Envelope bounds from Coulomb and oscillator tangents

A particle in two dimensions has H = −∇² + V with V = r^(3/2) (ħ²/2m = 1). E(n, ℓ) is the level with n radial nodes and angular momentum ℓ. Enclose E(0, 0), E(0, 2) and E(1, 0).

Bounds are rounded outwards (lower ones down, upper ones up). Percentage gaps come from the rounded numbers as printed.

Here V′ = 3√r/2, and
  (r²V′)′ = 15r^(3/2)/4 ≥ 0
  (V′/r)′ = −3/(4r^(3/2)) ≤ 0
So V is convex in −1/r and concave in r². It lies above each tangent A − Z/r, with levels A − Z²/(2n + 2ℓ + 1)², and below each tangent B + ω²r², with levels B + ω(4n + 2ℓ + 2).

E(0, 0). The best Coulomb contact solves r³V′ = 1/2, near r = 0.731. At r = 25/36, Z = r²V′ = 3125/5184 and A = V + rV′ = 625/432, so E ≥ 625/432 − (3125/5184)² > 1.08. For the oscillator r³V′ = 2 near 1.09. At r = 1, ω² = V′/(2r) = 3/4 and B = V − rV′/2 = 1/4, so E ≤ 1/4 + 2√(3/4) = 1/4 + √3 < 1.99.

E(0, 2). The best Coulomb contact solves r³V′ = 25/2, near r = 1.83. At r = 16/9, Z = r²V′ = 512/81 and A = V + rV′ = 160/27, so E ≥ 160/27 − (512/405)² > 4.32. For the oscillator r³V′ = 18 near 2.03. At r = 49/25, ω² = V′/(2r) = 15/28 and B = V − rV′/2 = 343/500, so E ≤ 343/500 + 6√(15/28) < 5.08.

E(1, 0). The best Coulomb contact solves r³V′ = 9/2, near r = 1.37. At r = 36/25, Z = r²V′ = 11664/3125 and A = V + rV′ = 108/25, so E ≥ 108/25 − (3888/3125)² > 2.77. For the oscillator r³V′ = 18 near 2.03. At r = 9/4, ω² = V′/(2r) = 1/2 and B = V − rV′/2 = 27/32, so E ≤ 27/32 + 6√(1/2) = 27/32 + 3√2 < 5.09.

The bounds, and their gap as a share of the state's kinetic energy, are
level | lower | upper | numerical (uncertified) | kinetic energy (uncertified) | gap
E(0, 0) | 1.08 | 1.99 | 1.884 | 0.808 | 113%
E(0, 2) | 4.32 | 5.08 | 4.987 | 2.14 | 36%
E(1, 0) | 2.77 | 5.09 | 4.883 | 2.09 | 111%